Closed-form bounds for a benzenoid C₃₄H₂₀ hydrocarbon of eight rings in the Hubbard model

The molecule is C₃₄H₂₀, with the SMILES c1ccc2c(c1)ccc1cc3c(ccc4ccc5ccc6ccc7ccccc7c6c5c43)cc12. Its 34 carbons, numbered in that order, have one π orbital each, and the 41 bonds are 1–2–3–4–5–6, 7–8–…–32, 33–34, 1–6, 4–34, 5–7, 9–34, 11–32, 12–33, 15–32, 18–31, 21–30 and 24–29. The Hamiltonian is H = −t Σ hᵢⱼ + U Σ nᵢ↑nᵢ↓, where hᵢⱼ = Σσ (c†ᵢσ cⱼσ + h.c.) hops along a bond. Here t = 1 and U = 4, so energies are in units of t.

We bracket E₀, the lowest energy of this finite lattice model with 34 π electrons, from the bond graph and its spectrum. Working figures are rounded, while bounds come from interval arithmetic.

Bounds are rounded outwards (lower ones down, upper ones up), and working figures to the nearest. Gaps and percentages come from the printed bounds.

The graph is bipartite, with the 17 atoms 1, 3, 5, 8, 10, 12, 14, 16, 18, 20, 22, 24, 26, 28, 30, 32 and 34 on one sublattice and 17 on the other, so by Lieb's theorem the ground state has spin 0. Its adjacency matrix A has no zero eigenvalues, and the eigenvalues are ±x, where y = x² solves y¹⁷ − 41y¹⁶ + 758y¹⁵ − … − 2500 = 0. So x = 2.5961, 2.4521, 2.2732, 2.0366, 1.8371, 1.6636, 1.4975, 1.4855, 1.3221, 1.3127, 1.1853, 1.0649, 0.8713, 0.7696, 0.6894, 0.5520 and 0.4464. Dropping the repulsion gives E₀ ≥ −2Σx ≥ −48.111.

Langer and Mattis's bound splits H − 34 by spin, into two copies of Tσ + Σsᵢ(nᵢσ − ½), where Tσ is one spin's hopping and sᵢ = 2nᵢ,−σ − 1 = ±1 is conserved. With s the diagonal matrix of those signs, each is at least −½tr√(A² + 1 − (As + sA)). Changing sign on one sublattice reverses only the last term, so by concavity it can be dropped:
E₀ ≥ 34 − tr√(A² + 1) ≈ 34 − 2(2.7820 + 2.6482 + 2.4834 + 2.2689 + 2.0916 + 1.9410 + 1.8007 + 1.7907 + 1.6577 + 1.6502 + 1.5508 + 1.4608 + 1.3263 + 1.2619 + 1.2146 + 1.1422 + 1.0951) = −26.3322, and the certified bound is E₀ ≥ −26.333.

Counting closed walks avoids the eigenvalues. From tr A² = 82, Jensen's inequality gives E₀ ≥ 34 − 34√(41/17 + 1) ≥ −28.802. The graph has 41 bonds, 62 two-bond paths, 95 three-bond paths, 14 three-armed stars and eight 6-cycles, so tr A⁴ = 2×41 + 4×62 = 330 and tr A⁶ = 2×41 + 12×62 + 6×95 + 12×14 + 12×8 = 1660. The Gauss rule with these moments of y = x² has nodes at the roots of 1124y² − 7345y + 6805, 1.11763 and 5.41707, with weights 23.76596 and 10.23404. It can only overestimate √(y + 1), whose fourth derivative is negative, so E₀ ≥ −26.510, which recovers 93% of the 2.469 that Jensen lost.

For upper bounds, let the two spins fill the negative levels of −A with opposite staggered potentials ±Δ. At Δ = 1.5, with ω = √(x² + Δ²), each eigenvalue ±x contributes −x²/ω to the hopping energy and Δ/ω to the total staggered moment.

x | eigenvalues | ω | x²/ω | Δ/ω
2.5961 | 2 | 2.9983 | 2.2479 | 0.5003
2.4521 | 2 | 2.8745 | 2.0918 | 0.5218
2.2732 | 2 | 2.7235 | 1.8974 | 0.5508
2.0366 | 2 | 2.5294 | 1.6398 | 0.5930
1.8371 | 2 | 2.3717 | 1.4230 | 0.6325
1.6636 | 2 | 2.2400 | 1.2355 | 0.6696
1.4975 | 2 | 2.1196 | 1.0580 | 0.7077
1.4855 | 2 | 2.1111 | 1.0453 | 0.7105
1.3221 | 2 | 1.9995 | 0.8742 | 0.7502
1.3127 | 2 | 1.9933 | 0.8645 | 0.7525
1.1853 | 2 | 1.9118 | 0.7349 | 0.7846
1.0649 | 2 | 1.8396 | 0.6164 | 0.8154
0.8713 | 2 | 1.7347 | 0.4376 | 0.8647
0.7696 | 2 | 1.6859 | 0.3513 | 0.8897
0.6894 | 2 | 1.6508 | 0.2879 | 0.9087
0.5520 | 2 | 1.5983 | 0.1906 | 0.9385
0.4464 | 2 | 1.5650 | 0.1273 | 0.9585

The hopping energy is −34.2468, and the moment per atom is m = 0.73818. Each atom's double occupancy is (1 − mᵢ²)/4, and uneven moments only lower the total, so this spin-density wave's repulsion is at most 34(1 − m²) ≈ 15.4731, and E₀ ≤ −18.773. A self-consistent unrestricted determinant reaches −18.829, with |n↑ − n↓| = 0.77 (6, 7, 8, 10, 13, 14, 16, 17, 19, 20, 22, 23, 25, 33), 0.76 (1, 2, 3, 26, 27, 28), 0.68 (4, 30, 31, 32, 34) and 0.67 (5, 9, 11, 12, 15, 18, 21, 24, 29) on the atoms in brackets.

A product of singlets puts the six-electron ground state on the hexagons {1, 2, 3, 4, 5, 6}, {9, 10, 11, 12, 33, 34}, {15, 16, 17, 18, 31, 32} and {21, 22, 23, 24, 29, 30} (at most −3.6687 each) and the two-electron one on 7–8, 13–14, 19–20, 25–26 and 27–28 (2 − √8 = −0.8284 each). The other 12 bonds average to zero, so E₀ ≤ −18.816.

With the unrestricted determinant, −26.333 ≤ E₀ ≤ −18.829, a gap of 40% of that state's binding energy from separate atoms. The ground state is also a trial state at any other U′, with energy E₀ + (U′ − 4)D, where D = Σ⟨nᵢ↑nᵢ↓⟩. Langer and Mattis's bound is −44.101 at U′ = 0.5 and −12.029 at U′ = 12.5, so (−12.029 + 18.829)/8.5 ≤ D ≤ (−18.829 + 44.101)/3.5. The mean double occupancy D/34 therefore lies between 0.023 and 0.213.